Be³⁺ in a spherical cavity with a harmonic potential: local-energy bounds

In atomic units, H = −½∇² − 4/r + 512r² acts in the 3D continuum region r < 0.25, with ψ = 0 at r = 0.25. Bound E, the lowest level with ℓ = 0, from both sides. Levels are counted within that sector.

Bounds, including intermediate ones, are rounded outwards (lower ones down, upper ones up). Gaps and shortfalls come from the printed numbers.

The term 512r² is at least 0. Removing the wall at r = 0.25 lowers every level, to the Coulomb level n = 1, so E ≥ −4²/(2·1²) = −8.000. A share 0.32 of the kinetic energy holds −4/r above its level n = 1, −8/0.32. The other 0.68 sees the empty cavity, whose lowest level exceeds 78.95, so E ≥ 0.68·78.95 − 8/0.32 ≥ 28.68. The tangent 4/r ≤ (3/32)/r² + 128/3 turns the empty cavity's Bessel order 1/2 into 1/4. That function's first positive zero exceeds 2.78, so E ≥ 2.78²/0.125 − 128/3 ≥ 19.16.

Put r = 0.25x and write the radial function as f(x). On 0 < x < 1,
  Hf = [−8x f″ − 16f′ − (16 − 32x³)f]/x.
The boundary condition is f(1) = 0. If f > 0 inside, E lies between the extremes of the local energy e = Hf/f (Barta). For e to stay finite, f needs f′(0) = −f(0) (the cusp) and f″(1) = −2f′(1).

For f = a₀ + a₁x + a₂x² + a₃x³ that means a₀ + a₁ = 0, a₀ + a₁ + a₂ + a₃ = 0 and a₁ + 3a₂ + 6a₃ = 0, so f = 3 − 3x − x² + x³ = (1 − x)(3 − x²). Then e = (96 + 16x + 96x² − 32x⁴)/(3 − x²), which is least at x = 0 and greatest at x = 1, so 32 ≤ E ≤ 88.

Degree 4 allows:
  f = (1 − x)(7 − 5x² + 2x³) = 7 − 7x − 5x² + 7x³ − 2x⁴,
  f′ = −7 − 10x + 21x² − 8x³,
  f″ = −10 + 42x − 24x²,
  x·Hf = 352x − 592x² + 432x³ − 192x⁴ − 160x⁵ + 224x⁶ − 64x⁷,
  e = (352 − 240x + 192x² − 160x⁴ + 64x⁵)/(7 − 5x² + 2x³).
Expand both polynomials in x^j(1 − x)^(5 − j):
j | numerator | denominator | ratio
0 | 352 | 7 | 50.29
1 | 1520 | 35 | 43.43
2 | 2752 | 65 | 42.34
3 | 2656 | 57 | 46.60
4 | 1216 | 24 | 50.67
5 | 208 | 4 | 52.00
The denominators are positive, so f has no other zero and e is a weighted mean of the ratios. Rows 2 and 5, rounded outwards, prove 42.33 ≤ E ≤ 52.00. Subdivision sharpens that to 44.71 ≤ E ≤ 52.00, with e least near x = 0.36.

Degree 6 does better:
  f = (1 − x)(57 − 36x² − 2x³ + 19x⁴ − 6x⁵) = 57 − 57x − 36x² + 34x³ + 21x⁴ − 25x⁵ + 6x⁶,
  f′ = −57 − 72x + 102x² + 84x³ − 125x⁴ + 36x⁵,
  f″ = −72 + 204x + 252x² − 500x³ + 180x⁴,
  x·Hf = 2640x − 2688x² − 2080x³ + 3840x⁴ − 2768x⁵ + 992x⁶ + 672x⁷ − 800x⁸ + 192x⁹,
  e = (2640 − 48x − 2128x² + 1712x³ − 1056x⁴ − 64x⁵ + 608x⁶ − 192x⁷)/(57 − 36x² − 2x³ + 19x⁴ − 6x⁵).
Expand both polynomials in x^j(1 − x)^(7 − j):
j | numerator | denominator | ratio
0 | 2640 | 57 | 46.316
1 | 18432 | 399 | 46.195
2 | 53024 | 1161 | 45.671
3 | 82752 | 1813 | 45.644
4 | 75952 | 1646 | 46.143
5 | 40480 | 876 | 46.210
6 | 11712 | 256 | 45.750
7 | 1472 | 32 | 46.000
Rows 3 and 0, rounded outwards, prove 45.643 ≤ E ≤ 46.316. Subdivision sharpens that to 45.877 ≤ E ≤ 46.316, with e least near x = 0.39.

The next level in the sector is Δ ≈ 230 higher. Polynomials fitted to flatten e about a numerical solution's energy, checked exactly, give:
degree | lower | upper | gap/Δ | seconds
5 | 44.4 | 47.7 | 0.014 | 0.007
7 | 45.901 | 45.989 | 3.8e-4 | 0.01
9 | 45.9426 | 45.9443 | 7.4e-6 | 0.02
11 | 45.943432 | 45.943454 | 9.6e-8 | 0.02

At E ≈ 45.94 the eigenfunction's series begins 1 − x − 0.624x² + 0.583x³ + 0.321x⁴ − 0.266x⁵, and f/57 begins 1 − x − 0.632x² + 0.596x³ + 0.368x⁴ − 0.439x⁵. The printed f of degree 6 has ⟨r⟩ ≈ 0.1148, against 0.1148 for the eigenfunction (both uncertified). Its bounds are 0.0019 Δ apart, while its mean energy is only 2.2e-8 Δ above E (from unrounded values). The comparison bounds fall short of the best upper bound by 0.23 Δ (free atom), 0.075 Δ (shared kinetic energy) and 0.12 Δ (inverse-square tangent).

Local-energy bounds on the lowest level at four values of ℓ:
ℓ | lower | upper
0 | 45.94 | 45.95
1 | 143.09 | 143.10
2 | 253.25 | 253.26
3 | 381.73 | 381.74
So E lies below every level of ℓ = 1, 2 and 3.